Ising model on the stacked triangular lattice, with J₁, J₂, J₃ and h

The infinite stacked triangular lattice consists of the integer points (x, y, z), with metric R² = x² + xy + y² + 2z². Each site has a spin σ = ±1, and H = Σ J σᵢσⱼ − Σ h σᵢ, counting each pair once, with couplings labelled by symmetry class.

class | R² | example | pairs per site
1 | 1 | (0,0,0) to (1,0,0) | 3
2 | 2 | (0,0,0) to (0,0,1) | 1
3 | 3 | (0,0,0) to (1,0,1), Δz = ±1 | 6

Bound the ground-state energy per site, E₀, for (J₁, J₂, J₃, h) = (3, 1, −1, 4), (8, 3, 1, 62), (4, 2, 1, 1), (5, −2, 1, 1), (3, 2, −1, 1) and (−3, −1, 1, 1).

With spatial averages M = ⟨σ⟩ and C = ⟨σᵢσⱼ⟩, the energy per site is E = 3J₁C₁ + J₂C₂ + 6J₃C₃ − hM. An inequality that holds in every state of a small cluster can be averaged over all the cluster's symmetry images. That makes it a linear constraint on these moments in any configuration, periodic or not. Below, a, b, c, … are the values on a cluster's sites, in order, and brackets give the classes of their pairs. Each step adds a constraint that the last optimum violates, and minimizes E again. The steps were picked from a wider search, with the final certificate known.

For (3, 1, −1, 4), E = −4M + 9C₁ + C₂ − 6C₃. Term by term, E ≥ −20 at the moments (M, C₁, C₂, C₃) = (1, −1, −1, 1).
On the pair a (0,0,0), b (1,0,0) [in class 1], L₁ = ⟨(1−a)(1−b)⟩ = 1 − 2M + C₁ ≥ 0. It was −2 at the last optimum; now linear programming gives E ≥ −16 at (0, −1, −1, 1).
On the triangle a (0,0,0), b (0,1,0), c (1,0,1) [ab in class 1; ac, bc in 3], ⟨(a+b−c)²⟩ = 3 + 2C₁ − 4C₃ ≥ 1, as the sum is odd, so L₂ = 1 + C₁ − 2C₃ ≥ 0. It was −2; now E ≥ −10 at (0, −1, −1, 0).
On (0,0,0), (1,0,0), (0,1,0) [all pairs in class 1], (a+b+c)² ≥ 1 gives L₃ = 1 + 3C₁ ≥ 0. It was −2; now E ≥ −22/3 at (1/3, −1/3, −1, 1/3).
On (0,0,0), (0,0,1) [in class 2], L₄ = ⟨(1−a)(1−b)⟩ = 1 − 2M + C₂ ≥ 0. It was −2/3; now E ≥ −20/3 at (1/3, −1/3, −1/3, 1/3).
The certificate is E + 20/3 = L₁ + 3L₂ + (5/3)L₃ + L₄, in which no term is negative. From above, a search of periodic cells suggests σ = −1 only where x − y − z ≡ 0 mod 3 (3-site cell). Per cell 6 of 9, 2 of 3 and 6 of 18 pairs are antiparallel, which matches the optimum, so E₀ = −20/3.
Relative to the ordering energy (a uniformly random configuration’s energy minus this one’s), 20/3, the gap went 200%, 140%, 50%, 10%, 0, and dropping one constraint reopens it to 20% (L₁), 60% (L₂), 50% (L₃) or 10% (L₄). For general couplings the multipliers are (h − 2J₂)/2 on L₁, −3J₃ on L₂, (6J₁ + 2J₂ + 6J₃ − h)/6 on L₃ and J₂ on L₄. Varying h alone, the proof holds for 2 ≤ h ≤ 14. Below 2 the structure is beaten by σ = −1 only where y + z ≡ 0 mod 2 (2-site cell), with moments (0, −1/3, −1, 1/3). Above 14 it is beaten by σ = +1 everywhere, with moments (1, 1, 1, 1).

For (8, 3, 1, 62), E = −62M + 24C₁ + 3C₂ + 6C₃. With L₁ to L₄, E ≥ −41 at (1, 1, 1, −1).
On (0,0,0), (1,0,1) [in class 3], L₅ = ⟨(1−a)(1−b)⟩ = 1 − 2M + C₃ ≥ 0. It was −2; now E ≥ −95/3 at (1/3, −1/3, −1/3, −1/3).
On the tetrahedron a (0,0,0), b (1,0,0), c (0,1,0), d (0,0,1) [ab, ac, bc in 1; ad in 2; bd, cd in 3], ⟨(a+b+c+d−1)²⟩ = 5 − 8M + 6C₁ + 2C₂ + 4C₃ ≥ 1, so L₆ = 2 − 4M + 3C₁ + C₂ + 2C₃ ≥ 0. It was −4/3; now E ≥ −31 at (1/2, 0, 0, 0).
On a (0,0,0), b (1,0,0), c (0,1,0), d (0,0,1), e (1,0,1) [ab, ac, bc, de in 1; ad, be in 2; ae, bd, cd, ce in 3], ⟨(a+b+c+d+e−2)²⟩ = 9 − 20M + 8C₁ + 4C₂ + 8C₃ ≥ 1, so L₇ = 2 − 5M + 2C₁ + C₂ + 2C₃ ≥ 0. It was −1/2; now E ≥ −153/5 at (3/5, 1/5, 1/5, 1/5).
On a (0,0,0), b (1,0,0), c (0,1,0), d (0,0,1), e (1,0,1), f (0,1,1) [ab, ac, bc, de, df, ef in 1; ad, be, cf in 2; ae, af, bd, bf, cd, ce in 3], ⟨(a+b+c+d+e+f−3)²⟩ = 15 − 36M + 12C₁ + 6C₂ + 12C₃ ≥ 1, so L₈ = 7 − 18M + 6C₁ + 3C₂ + 6C₃ ≥ 0. It was −4/5; now E ≥ −91/3 at (2/3, 1/3, 1/3, 1/3).
The certificate is E + 91/3 = 22L₁ + 2L₄ + 4L₅ + (1/3)L₈. Take σ = −1 only where 2x − 2y + 3z ≡ 0 mod 6 (6-site cell). Per cell 6 of 18, 2 of 6 and 12 of 36 pairs are antiparallel, which matches the optimum, so E₀ = −91/3.
Relative to the ordering energy, 91/3, the gap went 35%, 4.4%, 2.2%, 0.88%, 0, and dropping one constraint reopens it to 29% (L₁), 8.8% (L₄), 8.8% (L₅) or 0.88% (L₈). The simpler choice of σ = +1 everywhere has moments (1, 1, 1, 1), so the certificate's nonzero term is L₈ = 4, and it lies (1/3)·4 = 4/3 above the lower bound.

For (4, 2, 1, 1), E = −M + 12C₁ + 2C₂ + 6C₃. With L₁ to L₈, E ≥ −23/2 at (−1/2, −1/3, −1, −1).
On the sites of L₂, (a+b+c)² ≥ 1 gives L₉ = 1 + C₁ + 2C₃ ≥ 0. It was −4/3; now E ≥ −47/6 at (−1/6, −1/3, −1, −1/3).
On (0,0,0), (1,0,0), (0,0,1) [ab in 1; ac in 2; bc in 3], (a+b+c)² ≥ 1 gives L₁₀ = 1 + C₁ + C₂ + C₃ ≥ 0. It was −2/3; now E ≥ −20/3 at (0, −1/3, −1/3, −1/3).
On the sites of L₇, ⟨(a+b+c+d+e)²⟩ = 5 + 8C₁ + 4C₂ + 8C₃ ≥ 1, so L₁₁ = 1 + 2C₁ + C₂ + 2C₃ ≥ 0. It was −2/3; now E ≥ −11/2 at (1/6, −1/3, 1/3, −1/3).
On the sites of L₈, ⟨(a+b+c+d+e+f−1)²⟩ = 7 − 12M + 12C₁ + 6C₂ + 12C₃ ≥ 1, so L₁₂ = 1 − 2M + 2C₁ + C₂ + 2C₃ ≥ 0. It was −1/3; now E ≥ −16/3 at (0, −1/3, 1/3, −1/3).
The certificate is E + 16/3 = (7/3)L₃ + L₉ + (3/2)L₁₁ + (1/2)L₁₂. Take σ = −1 only where 2x − 2y + 3z ≡ 0, 1, 4 mod 6 (6-site cell). Per cell 12 of 18, 2 of 6 and 24 of 36 pairs are antiparallel, which matches the optimum, so E₀ = −16/3.
Relative to the ordering energy, 16/3, the gap went 116%, 47%, 25%, 3.1%, 0, and dropping one constraint reopens it to 88% (L₃), 13% (L₉), 19% (L₁₁) or 3.1% (L₁₂). As C₃ = −1/3 − (1/6)L₃ + (1/2)L₉, any configuration within ε of E₀ has −1/3 − (1/14)ε ≤ C₃ ≤ −1/3 + (1/2)ε.

For (5, −2, 1, 1), E = −M + 15C₁ − 2C₂ + 6C₃. With L₁ to L₁₂, E ≥ −28/3 at (1/3, −1/3, 1, −1/3).
The certificate is E + 28/3 = (1/2)L₁ + (23/6)L₃ + 3L₉ + 2(1 − C₂). Take σ = −1 only where x − y ≡ 0 mod 3 (3-site cell). Per cell 6 of 9, 0 of 3 and 12 of 18 pairs are antiparallel, which matches the optimum, so E₀ = −28/3.
Relative to the ordering energy, 28/3, dropping one constraint reopens the gap to 82% (L₃) or 18% (L₉). Dropping just L₁ costs nothing. For general couplings the multipliers are h/2 on L₁, (6J₁ − 6J₃ − h)/6 on L₃, 3J₃ on L₉ and −J₂ on (1 − C₂). Varying J₃ alone, the proof holds for 0 ≤ J₃ ≤ 29/6.

For (3, 2, −1, 1), E = −M + 9C₁ + 2C₂ − 6C₃. With L₁ to L₁₂, E ≥ −7 at (0, −1/3, −1, 1/3).
The certificate is E + 7 = 3L₂ + 2L₃ + (1/2)L₄ + (3/2)(1 + C₂). Take σ = −1 only where y + z ≡ 0 mod 2 (2-site cell). Per cell 4 of 6, 2 of 2 and 4 of 12 pairs are antiparallel, which matches the optimum, so E₀ = −7.
Relative to the ordering energy, 7, dropping one constraint reopens the gap to 57% (L₂). Dropping just L₃ or L₄ costs nothing. For general couplings the multipliers are −3J₃ on L₂, J₁ + J₃ on L₃, h/2 on L₄ and (2J₂ − h)/2 on (1 + C₂). Varying h alone, the proof holds for 0 ≤ h ≤ 4. Above 4 the structure is beaten by σ = −1 only where x − y − z ≡ 0 mod 3 (3-site cell), with moments (1/3, −1/3, −1/3, 1/3).

For (−3, −1, 1, 1), E = −M − 9C₁ − C₂ + 6C₃. With L₁ to L₁₂, E ≥ −16 at (0, 1, 1, −1).
On the sites of L₁₀, (b+c−a)² ≥ 1 gives L₁₃ = 1 − C₁ − C₂ + C₃ ≥ 0. It was −2; now E ≥ −14 at (0, 1, −1, −1).
The certificate is E + 14 = (1/2)L₅ + L₁₃ + 8(1 − C₁) + (9/2)(1 + C₃). Take σ = −1 only where z ≡ 0 mod 2 (2-site cell). Per cell 0 of 6, 2 of 2 and 12 of 12 pairs are antiparallel, which matches the optimum, so E₀ = −14.
Relative to the ordering energy, 14, the gap went 14%, 0, and dropping one constraint reopens it to 14% (L₁₃). Dropping just L₅ costs nothing. The simpler choice of σ = +1 everywhere has moments (1, 1, 1, 1), so the certificate's nonzero term is 1 + C₃ = 2, and it lies (9/2)·2 = 9 above the lower bound.

The searches whose results were kept took 1 s.